How much do the electrons of Au²³⁺ repel?

The gold ion Au²³⁺ has 56 electrons and a fixed nucleus, with H = Σᵢ(−½∇ᵢ² − 79/rᵢ) + W (continuum, nonrelativistic, atomic units), where W sums 1/rᵢⱼ over 1540 pairs. Bound ⟨W⟩ and ⟨Σ1/rᵢ⟩ in an exact ground state, of energy E.

Bounds are rounded outwards (lower ones down, upper ones up). The gap and percentages come from the printed numbers.

The Hartree–Fock determinant [Kr] 4d¹⁰ 4f¹⁰ ⁵I gives E ≤ −17646. So for any number t, a lower bound L on H + tW gives, in the ground state, t⟨W⟩ ≥ L − E ≥ L + 17646. Smearing the 56 electrons to Gaussians of width s lowers their repulsion, and their difference from a screening charge (charges q shaped like exp(−r²/a²)) has a positive Coulomb energy. Dropping that square gives Onsager's inequality W ≥ Σᵢu(rᵢ) − D, with u(r) = maxₛ[Σq erf(r/√(a² + s²))/r − 1/(√(2π)s)] and D = ΣΣqq′/√(π(a² + a′²)). That leaves independent electrons, whose lowest levels we add up. At t = 0, (q, a) = (1.6, 0.018), (6.2, 0.053), (16.3, 0.14), (31.6, 0.37) gives D ≤ 5564.74 (the unrounded sum of self-energies near 56.7, 289, 757, 1077 and cross terms near 200, 208, 154, 762, 591, 1469). At a few radii, with one term for each Gaussian and the smeared electron's self-energy last, adding the terms as rounded:

r | best s | u(r) | screened charge 79 − ru
0.01 | 0.013 | 76 + 127 + 131 + 96 − 31 = 399 | 75.0
0.02 | 0.015 | 62 + 122 + 130 + 96 − 27 = 383 | 71.3
0.05 | 0.024 | 31.4 + 96.2 + 124.3 + 95.6 − 16.6 = 330.9 | 62.5
0.1 | 0.039 | 16.0 + 60.0 + 109.1 + 93.6 − 10.2 = 268.5 | 52.2
0.2 | 0.065 | 8.0 + 31.0 + 76.0 + 86.7 − 6.1 = 195.6 | 39.9
0.5 | 0.15 | 3.20 + 12.40 + 32.58 + 58.36 − 2.66 = 103.88 | 27.1
1 | 0.38 | 1.60 + 6.20 + 16.29 + 31.36 − 1.05 = 54.40 | 24.6

Lower bounds on the filled levels of −½∇² − 79/r + u are 1s² −2736.98, 2s² −482.61, 2p⁶ −466.67, 3s² −133.55, 3p⁶ −125.75, 3d¹⁰ −110.85, 4s² −47.23, 4p⁶ −43.73, 4d¹⁰ −37.19, 4f¹⁰ −28.33, so E ≥ −12381.34 − 5564.74 ≥ −17947. That gap, 301 or 1.7% of the upper bound's size, gets divided by t, so t can't be small, while a large t distorts the atom.

The ground state's kinetic energy is |E| (virial theorem), so rescaling it gives the sharper 2|E| − t⟨W⟩ ≤ 2√(|E||L|). As |E| − √(|E||L|) grows with |E| here, 17646 may stand for |E|. The table shows both versions.

t | L | ⟨W⟩, plain | ⟨W⟩, rescaled
−1 | −24184 | ≤ 6538 | ≤ 6024
−0.95 | −23825 | ≤ 6505 | ≤ 6017
−0.7 | −22101 | ≤ 6365 | ≤ 6007
−0.5 | −20810 | ≤ 6328 | ≤ 6068
−0.3 | −19601 | ≤ 6517 | ≤ 6346
−0.2 | −19028 | ≤ 6910 | ≤ 6780
−0.1 | −18476 | ≤ 8300 | ≤ 8205
0.1 | −17440 | ≥ 2060 | ≥ 2066
0.2 | −16959 | ≥ 3435 | ≥ 3469
0.3 | −16510 | ≥ 3786 | ≥ 3849
0.5 | −15707 | ≥ 3878 | ≥ 3990
0.7 | −15031 | ≥ 3735 | ≥ 3885
1 | −14191 | ≥ 3455 | ≥ 3643

At t = −0.7, with u and D multiplied by 0.3, (q, a) = (1.7, 0.018), (5.9, 0.051), (15.8, 0.12), (32.6, 0.26) gives 0.3D ≤ 2145.45 (the unrounded sum of self-energies near 19.2, 81.7, 249, 489 and cross terms near 62.8, 74.9, 72.0, 242, 246, 609) and, per electron, the lower bounds 1s² −2986.55, 2s² −675.21, 2p⁶ −669.57, 3s² −271.35, 3p⁶ −268.18, 3d¹⁰ −262.22, 4s² −142.60, 4p⁶ −140.86, 4d¹⁰ −137.63, 4f¹⁰ −133.31, so H + tW ≥ −19954.68 − 2145.45 ≥ −22101. Hence ⟨W⟩ ≤ 2(17646 − √(17646 × 22101))/(−0.7) ≤ 6007.

At t = 0.5, with u and D multiplied by 1.5, (q, a) = (4.5, 0.03), (16.4, 0.12), (20.7, 0.37), (12.8, 1.2) gives 1.5D ≤ 6164.63 (the unrounded sum of self-energies near 404, 1341, 693, 81.7 and cross terms near 1010, 425, 81.2, 1477, 295, 357) and, per electron, the lower bounds 1s² −2618.15, 2s² −398.73, 2p⁶ −376.76, 3s² −80.75, 3p⁶ −71.06, 3d¹⁰ −52.68, 4s² −13.71, 4p⁶ −10.26, 4d¹⁰ −4.24, 5s² −0.58, 8 at the edge of the continuum −0.01, so H + tW ≥ −9541.60 − 6164.63 ≥ −15707. Hence ⟨W⟩ ≥ 2(17646 − √(17646 × 15707))/0.5 ≥ 3990.

So 3990 ≤ ⟨W⟩ ≤ 6007, around the determinant's 5381. The width is 37% of that value and 6.7 times the energy gap, and rescaling removed 18% of the plain interval. The virial theorem also gives 79⟨Σ1/rᵢ⟩ = ⟨W⟩ + 2|E|, so ⟨Σ1/rᵢ⟩ is between (3990 + 35292)/79 ≥ 497 and (6007 + 35894)/79 ≤ 531. The determinant has 2 × 78.5 + 2 × 18.5 + 6 × 18.5 + 2 × 7.2 + 6 × 7.1 + 10 × 7.1 + 2 × 3.2 + 6 × 3.1 + 10 × 3.0 + 10 × 2.7 ≈ 515, subshell by subshell. The ratio of repulsion to nuclear attraction, ⟨W⟩/(⟨W⟩ + 2|E|), lies between 0.100 and 0.146.